Two protons and three neutrons in the 0g9/2 shell with a quadrupole force: bounds on the lowest I = 3/2, T = 1/2 level

Two protons and three neutrons occupy one j = 9/2 orbit, a finite basis of 20 states. In MeV,
H = −n₀ − 0.88 n₁ − 0.65 n₂ − 0.35 n₃ − 0.02 n₄ + 0.29 n₅ + 0.48 n₆ + 0.48 n₇ + 0.18 n₈ − 0.55 n₉,
where n_J counts the pairs of angular momentum J = 0, …, 9 (isospin 1 for even J, 0 for odd). The pair energies are those of a pure quadrupole–quadrupole attraction, rounded. Bound E, the lowest of the nine levels with total spin I = 3/2 and isospin T = 1/2.

Bounds are rounded outwards (lower ones down, upper ones up), and the certificate's collected terms down. Gaps and percentages come from the printed numbers.

⟨H⟩ depends only on the mean n_J ≥ 0, so minimizing it under any conditions that every state obeys bounds E from below. There are 5·4/2 = 10 pairs, so E ≥ 10·(−1) = −10. Written as a sum over pairs, T² fixes Y = n₀ + n₂ + n₄ + n₆ + n₈ at T(T + 1)/2 + 3·5·3/8 = 6. Likewise I² fixes X = 2 n₁ + 6 n₂ + 12 n₃ + 20 n₄ + 30 n₅ + 42 n₆ + 56 n₇ + 72 n₈ + 90 n₉ at I(I + 1) + 5·3·j(j + 1) = 15/4 + 1485/4 = 375. These sum rules give −7.96, at n₀ = 139/24, n₈ = 5/24 and n₉ = 4.

The square of the rank-k multipole operator (k = 2, …, 9) can't be negative. Recoupled into pairs, it is G_k = 5 + 2 Σ R_k(J) n_J ≥ 0, with R_k(J) = −10(−1)^J{9/2 9/2 J; 9/2 9/2 k} (a 6j symbol). The isovector one (k ≥ 1) is G′_k = 15 + 2 (Σ_(J even) − 3 Σ_(J odd)) R_k(J) n_J ≥ 0. The SO(5) quasi-spin Casimir gives n₀ = [(5 − v)(21 − v)/4 + t(t + 1) − 3/4]/10 at seniority v and reduced isospin t. State counting allows (v, t) = (3, 3/2), (3, 1/2) and (5, 1/2), with n₀ = 6/5, 9/10 and 0, so n₀ ≤ 6/5.

Of these 18 inequalities the minimum violates seven. Each step imposes the violated one that raises the bound most. Only the closest runners-up are named, and bounds come from the unrounded minima.
1. G₉ = 5 − (92378 n₀ − 75582 n₁ + 50388 n₂ − 27132 n₃ + 11628 n₄ − 3876 n₅ + 969 n₆ − 171 n₇ + 19 n₈ − n₉)/46189 is −6.58 there. Imposing G₉ ≥ 0 gives E ≥ −6.16, at n₀ ≈ 3.82, n₁ ≈ 1.61, n₈ ≈ 2.18 and n₉ ≈ 2.39. In its place, n₀ ≤ 6/5 would give −6.58, G′₁ (which was −16) would give −6.71 and G₃ (which was −4.4) would give −6.94.
2. G₃ = 5 − (6006 n₀ + 4550 n₁ + 2093 n₂ − 555 n₃ − 2429 n₄ − 2709 n₅ − 1120 n₆ + 1568 n₇ + 2940 n₈ − 1764 n₉)/3003 is −5.8 there. Imposing G₃ ≥ 0 gives E ≥ −5.96, at n₀ ≈ 0.8794, n₁ ≈ 0.8428, n₂ ≈ 4.235, n₈ ≈ 0.8856 and n₉ ≈ 3.157. In its place, n₀ ≤ 6/5 would give −5.98, G₅ (which was −4.7) would give −6.06 and G₇ (which was −2.3) would give −6.12.
3. G′₁ = 15 − (198 n₀ − 570 n₁ + 174 n₂ − 450 n₃ + 118 n₄ − 234 n₅ + 30 n₆ + 78 n₇ − 90 n₈ + 486 n₉)/99 is −4.04 there. Imposing G′₁ ≥ 0 gives E ≥ −5.59, at n₀ ≈ 0.349, n₁ ≈ 1.13, n₂ ≈ 4.43, n₈ ≈ 1.22 and n₉ ≈ 2.87.
Now all 18 hold, and G₉ is no longer tight. For a certificate, subtract the conditions with rounded multipliers, collect terms, and give all 10 pairs the lowest coefficient:
H ≥ H − 0.207 G₃ − 0.0906 G′₁ − 0.703 (Y − 6) − 0.0098 (X − 375)
≥ 5.4990 − 1.1078 n₀ − 1.1076 n₁ − 1.1083 n₂ − 0.9177 n₃ − 0.9785 n₄ − 0.4049 n₅ − 0.6844 n₆ + 0.1106 n₇ − 1.1084 n₈ − 1.1089 n₉
≥ 5.4990 − 10·1.1089 ≥ −5.59.
Leaving out one group at a time, the linear program falls to −5.96 without the G′_k and to −5.82 without the odd-rank G_k, and can spare seniority or the even-rank G_k.

Trial states in this sector bound E from above. The best I = 3/2, T = 1/2 vector in 347 determinants (60 ms), with n_J ≈ 0.64, 0.49, 1.49, 0.57, 1.85, 0.40, 1.64, 0.46, 0.38, 2.08, gives E ≤ −2.22. (A state of greatest G₂ does as well, to two decimals.) The best vector's excess of 3.37 MeV over −5.59 comes from the certificate's terms (multiplier times value in the unrounded state), led by 0.207·5.14 for G₃ (32%), 0.4245·1.64 for n₆ (21%), 1.2195·0.457 for n₇ (17%), 0.0906·4.53 for G′₁ (12%) and 0.704·0.402 for n₅ (8%).

For O of the form a†a†a† (T1) or a†a†a (T2), the three-body terms of O†O + OO† ≥ 0 cancel, which leaves 49 matrix conditions on the n_J, of size ≤ 10. Step 3 violates 13, above all T2 at rank 11/2 and isospin 1/2. That one implies −5 n₀ + 79 n₁ − 21 n₂ + 151 n₃ + 4 n₄ + 75 n₅ + 14 n₆ + 35 n₇ + 31 n₈ − 39 n₉ ≥ 0, where step 3 has −80, and this cut alone gives −5.45. With all 49, a minimum (uncertified) has n_J ≈ 1.20, 0.81, 2.60, 0.54, 0.87, 0.00, 0.00, 0.00, 1.33, 2.65.
conditions | E ≥ | gap | time
sum rules | −7.96 | 231% | <1 ms
linear program | −5.59 | 135% | 2 ms
+ T1 | −5.59 | 135% | 20 ms
+ T2 | −5.03 | 113% | 70 ms
Gaps to the upper bound are shares of the 2.49 MeV of binding below 0.27, the mean energy of all T = 1/2 states. So −5.03 ≤ E ≤ −2.22 MeV, with the lower bound from the T2 row, whose own certificate isn't printed.

For 5 nucleons and I = 3/2, each isospin has its own value of Y, and so its own two lower bounds and upper bound:
T | levels | linear program | + T1, T2 | E ≤
1/2 | 9 | −5.59 | −5.03 | −2.22
3/2 | 7 | −4.51 | −3.74 | −1.53
5/2 | 1 | −1.54 | −0.85 | 1.61
The best trial state has T = 1/2, but these figures don't exclude T = 3/2 as the lowest.